Closed walks for free fermions on the Petersen graph

Each site has one fermion mode, and the number of particles is free. Enclose the lowest eigenvalue E₀ of
  (a) H = (−c₁†c₂ − c₁†c₅ − c₁†c₆ − c₂†c₃ − c₂†c₇ − c₃†c₄ − c₃†c₈ − c₄†c₅ − c₄†c₉ − c₅†c₁₀ − c₆†c₈ − c₆†c₉ − c₇†c₉ − c₇†c₁₀ − c₈†c₁₀ + h.c.)
  (b) H = (−c₁†c₂ − c₁†c₅ − c₁†c₆ − c₂†c₃ − c₂†c₇ − c₃†c₄ − c₃†c₈ − c₄†c₅ − c₄†c₉ − c₅†c₁₀ − c₆†c₈ − c₆†c₉ − c₇†c₉ − c₇†c₁₀ − c₈†c₁₀ + h.c.) + 2c₁†c₁ + 2c₂†c₂ + 2c₃†c₃ + 2c₄†c₄ + 2c₅†c₅ + 2c₆†c₆ + 2c₇†c₇ + 2c₈†c₈ + 2c₉†c₉ + 2c₁₀†c₁₀
  (c) H = (−c₁†c₂ − c₁†c₅ − c₁†c₆ − c₂†c₃ − c₂†c₇ − c₃†c₄ − c₃†c₈ − c₄†c₅ − c₄†c₉ − c₅†c₁₀ − c₆†c₈ − c₆†c₉ − c₇†c₉ − c₇†c₁₀ − c₈†c₁₀ + h.c.) + c₁†c₁ + c₂†c₂ + c₃†c₃ + c₄†c₄ + c₅†c₅ + c₆†c₆ + c₇†c₇ + c₈†c₈ + c₉†c₉ + c₁₀†c₁₀

Bounds, including intermediate ones, are rounded outwards (lower ones down, upper ones up). Percentages come from the rounded numbers as printed.

(a) Let T be the one-particle matrix. Filling its negative levels gives E₀ = (tr T − S)/2, with S = tr |T|. S is bounded through the traces of powers of T, which are sums over closed walks. Here tr T = 0. Applied to each site's unit vector, T, T² and T³ give
  site 1 (and 2, 3, 4, 5, 6, 7, 8, 9, 10, in another order): (0, −1, 0, 0, −1, −1, 0, 0, 0, 0), (3, 0, 1, 1, 0, 0, 1, 1, 1, 1), (0, −5, −2, −2, −5, −5, −2, −2, −2, −2)
Their squared norms add up to tr T² = 10·3 = 30, tr T⁴ = 10·15 = 150 and tr T⁶ = 10·99 = 990. By Hölder's inequality, √((tr T²)³/tr T⁴) ≤ S ≤ √(n tr T²) for n sites. That is √(30³/150) ≤ S ≤ √(10·30), or 13.4164 ≤ S ≤ 17.3206.

By the rows' sums of absolute values, every level has a size x between 0 and 3. Sum over the levels a polynomial that is nonnegative there, and whose only odd power is x:
  (2x − 3)²(3 − x)(x + 6) = −4x⁴ + 99x² − 243x + 162, so S ≤ (−4·150 + 99·30 + 162·10)/243 = 1330/81 ≤ 16.4198
  (2x² − 9x + 8)²(4x² + 36x + 97) = 16x⁶ − 456x⁴ + 6033x² − 11664x + 6208, so S ≤ (16·990 − 456·150 + 6033·30 + 6208·10)/11664 ≤ 16.3332
  x(x − 2)²(3 − x)(7x² + 49x + 100) = −7x⁶ + 131x⁴ − 1012x² + 1200x, so S ≥ (7·990 − 131·150 + 1012·30)/1200 = 147/10 = 14.7
Finally, E₀ = −S/2.

Hence −8.1666 ≤ E₀ ≤ −7.35, a gap of 11% of the upper bound's depth below the spectrum's mean (at 0). Numerically (uncertified) E₀ ≈ −8.0000, so the upper bound has 80% of the slack.

(b) Here tr T = 20. Applied to each site's unit vector, T, T² and T³ give
  site 1 (and 2, 3, 4, 5, 6, 7, 8, 9, 10): (2, −1, 0, 0, −1, −1, 0, 0, 0, 0), (7, −4, 1, 1, −4, −4, 1, 1, 1, 1), (26, −17, 4, 4, −17, −17, 4, 4, 4, 4)
So tr T² = 10·7 = 70, tr T⁴ = 10·103 = 1030 and tr T⁶ = 10·1639 = 16390. By Hölder's inequality, √(70³/1030) ≤ S ≤ √(10·70), or 18.2485 ≤ S ≤ 26.4576.

Now x ≤ 5:
  (x − 2)²(5 − x)(x + 9) = −x⁴ + 57x² − 196x + 180, so S ≤ (−1030 + 57·70 + 180·10)/196 = 170/7 ≤ 24.2858
  (x² − 5x + 4)²(x² + 10x + 29) = x⁶ − 38x⁴ + 573x² − 1000x + 464, so S ≤ (16390 − 38·1030 + 573·70 + 464·10)/1000 = 22
Finally, E₀ = (20 − S)/2.

Hence −1 ≤ E₀ ≤ 0.8758, a gap of 21% of the upper bound's depth below the spectrum's mean (at 10). Numerically E₀ ≈ −1.0000, so the upper bound has all of the slack.

(c) Here tr T = 10. Applied to each site's unit vector, T, T² and T³ give
  site 1 (and 2, 3, 4, 5, 6, 7, 8, 9, 10): (1, −1, 0, 0, −1, −1, 0, 0, 0, 0), (4, −2, 1, 1, −2, −2, 1, 1, 1, 1), (10, −8, 1, 1, −8, −8, 1, 1, 1, 1)
So tr T² = 10·4 = 40, tr T⁴ = 10·34 = 340 and tr T⁶ = 10·298 = 2980. By Hölder's inequality, √(40³/340) ≤ S ≤ √(10·40), or 13.7198 ≤ S ≤ 20.

Now x ≤ 4:
  (2x − 3)²(4 − x)(x + 7) = −4x⁴ + 139x² − 363x + 252, so S ≤ (−4·340 + 139·40 + 252·10)/363 = 2240/121 ≤ 18.5124
  (2x² − 7x + 3)²(4x² + 28x + 55) = 16x⁶ − 320x⁴ + 2215x² − 2058x + 495, so S ≤ (16·2980 − 320·340 + 2215·40 + 495·10)/2058 = 5405/343 ≤ 15.7581
  x(x − 3)²(4 − x)(5x² + 50x + 147) = −5x⁶ + 188x⁴ − 3051x² + 5292x, so S ≥ (5·2980 − 188·340 + 3051·40)/5292 = 6085/441 ≥ 13.7981
Finally, E₀ = (10 − S)/2.

Hence −2.8791 ≤ E₀ ≤ −1.8990, a gap of 14% of the upper bound's depth below the spectrum's mean (at 5). Numerically E₀ ≈ −2.0000, so the lower bound has 90% of the slack.